Making a bootstrap see the offset charge of a circuit of four Josephson junctions on three islands

Superconducting islands 1, 2 and 3 and the ground, 0, are joined by the junctions 1–0, 1–2, 1–3 and 2–0. A junction of the default area, 1, has capacitance C and Josephson energy 0.25, in units of e²/2C. A further capacitance 2C joins each of 1–2 and 2–3. H = 4(n − g)ᵀc⁻¹(n − g) + V, where c is the capacitance matrix in units of C, nⱼ = −i ∂/∂φⱼ counts Cooper pairs, with no cut-off, the offset charges are g = (0.2, 0, 0.25), and
  V = −0.25 cos φ₁ − 0.25 cos φ₂ − 0.25 cos(φ₁ − φ₃) − 0.25 cos(φ₁ − φ₂).
Bound the ground energy E₀.

Bounds, including those on the charging energy, ε and the shift, are rounded outwards (lower ones down, upper ones up). Gaps and percentages come from the printed numbers.

Here c = [5, −3, −1; −3, 6, −2; −1, −2, 3], so the charging energy at g = 0 is 2.24n₁² + 3.52n₁n₂ + 3.84n₁n₃ + 2.24n₂² + 4.16n₂n₃ + 3.36n₃². With the offsets it is 2.24n₁² + 3.52n₁n₂ + 3.84n₁n₃ + 2.24n₂² + 4.16n₂n₃ + 3.36n₃² − 1.856n₁ − 1.744n₂ − 2.448n₃ + 0.4916. With uⱼ = exp(iφⱼ), n − g has the same commutators as n, so squares alone can't prove more than the ground energy at g = 0. But charges are integers, which makes each of these products P nonnegative:
  n₁(n₁ − 1), n₂(n₂ − 1), n₃(n₃ − 1), (n₁ + n₂)(n₁ + n₂ − 1), (n₁ + n₃)(n₁ + n₃ − 1), (n₂ + n₃)(n₂ + n₃ − 1), (n₁ − n₃)(n₁ − n₃ + 1), (n₁ − n₂)(n₁ − n₂ − 1), (n₂ − n₃)(n₂ − n₃ + 1), (n₁ + n₂ + n₃)(n₁ + n₂ + n₃ − 1)

Subtracting
  0.5n₃(n₃ − 1) + 1.5(n₁ + n₂ + n₃)(n₁ + n₂ + n₃ − 1)
leaves the charging energy 0.74n₁² + 0.52n₁n₂ + 0.84n₁n₃ + 0.74n₂² + 1.16n₂n₃ + 1.36n₃² − 0.356n₁ − 0.244n₂ − 0.448n₃ + 0.4916, which is at least 0.435 for all real n. Its offset can only raise the energy, so E₀ ≥ 0.435 + min ε, where ε is the local energy of any exp F under 0.74n₁² + 0.52n₁n₂ + 0.84n₁n₃ + 0.74n₂² + 1.16n₂n₃ + 1.36n₃² + V. Take
  F = 0.28 cos φ₁ + 0.28 cos φ₂ + 0.16 cos(φ₁ − φ₃) + 0.17 cos(φ₁ − φ₂)
  ∂₁F = −0.28 sin φ₁ − 0.16 sin(φ₁ − φ₃) − 0.17 sin(φ₁ − φ₂)
  ∂₂F = −0.28 sin φ₂ + 0.17 sin(φ₁ − φ₂)
  ∂₃F = 0.16 sin(φ₁ − φ₃)
  ε = −0.088016 − 0.065648 cos φ₁ − 0.065648 cos φ₂ − 0.014336 cos φ₃ + 0.029008 cos 2φ₁ + 0.020384 cos(φ₁ + φ₂) − 0.0484 cos(φ₁ − φ₃) − 0.107184 cos(φ₁ − φ₂) + 0.029008 cos 2φ₂ − 0.017408 cos(φ₂ − φ₃) + 0.014336 cos(2φ₁ − φ₃) + 0.022848 cos(2φ₁ − φ₂) − 0.014336 cos(φ₁ + φ₂ − φ₃) + 0.014336 cos(φ₁ − φ₂ − φ₃) + 0.022848 cos(φ₁ − 2φ₂) + 0.016128 cos(2φ₁ − 2φ₃) + 0.017408 cos(2φ₁ − φ₂ − φ₃) + 0.013872 cos(2φ₁ − 2φ₂)
A sum of squares proves ε ≥ −0.32, so E₀ ≥ 0.115. On the charge states (−1, 0, 1), (−1, 1, 0), (0, 0, 0), (0, 1, 0), (1, −1, 0), (1, 0, 0),
  H = [1.6596, 0, −0.125, 0, 0, 0; 0, 1.5636, −0.125, −0.125, 0, 0; −0.125, −0.125, 0.4916, −0.125, −0.125, −0.125; 0, −0.125, −0.125, 0.9876, 0, −0.125; 0, 0, −0.125, 0, 1.3396, −0.125; 0, 0, −0.125, −0.125, −0.125, 0.8756],
and the vector (0.1, 0.13, 1, 0.3, 0.17, 0.36) gives E₀ ≤ 0.360.

Level L imposes ⟨O†O⟩ ≥ 0 on products of up to L of V's exponentials, or up to L − 1 and one charge, and ⟨O†PO⟩ ≥ 0 on products of up to L − 1. The duals are checked exactly. The gap is the distance to the best upper bound, relative to the shift E₀(g) − E₀(0) ≈ 0.420.

L | free moments | lower bound without P | with P | gap | seconds
1 | 38 | −0.17 | 0.16 | 0.42 | 0.05
2 | 340 | −0.0869 | 0.3290 | 0.013 | 7

A trial state with all |nⱼ| ≤ 9 gives E₀ ≤ 0.3345. At g = 0, the last bound without P and a similar trial state put E₀(0) in [−0.0869, −0.0857], so the shift lies in [0.4147, 0.4214].

kept at level 2 (selected cases) | lower bound | part of the full gain
no P | −0.0869 | 0%
only ⟨P⟩ ≥ 0 | 0.2686 | 85.5%
only single islands' P | 0.0731 | 38.5%
only P = n₁(n₁ − 1) | −0.0613 | 6.2%
only P = n₂(n₂ − 1) | −0.0869 | 0%
only P = n₃(n₃ − 1) | −0.0071 | 19.2%
only P = (n₁ + n₂)(n₁ + n₂ − 1) | −0.0567 | 7.3%
only P = (n₁ + n₃)(n₁ + n₃ − 1) | 0.0088 | 23.0%
only P = (n₂ + n₃)(n₂ + n₃ − 1) | −0.0472 | 9.5%
only P = (n₁ + n₂ + n₃)(n₁ + n₂ + n₃ − 1) | 0.2423 | 79.2%
everything | 0.3290 | 100%

The last optimum without P has ⟨n⟩ = g, and its least ⟨P⟩ is ⟨(n₁ + n₂ + n₃)(n₁ + n₂ + n₃ − 1)⟩ = −0.23, which no integer charge allows.

As the first offset varies, with the products P shifted to follow it:

g₁ | E₀, from level 2 and a trial state
0 | [0.1084, 0.1106]
0.4 | [0.2784, 0.2834]
0.6 | [0.0746, 0.0775]
0.8 | [0.0111, 0.0132]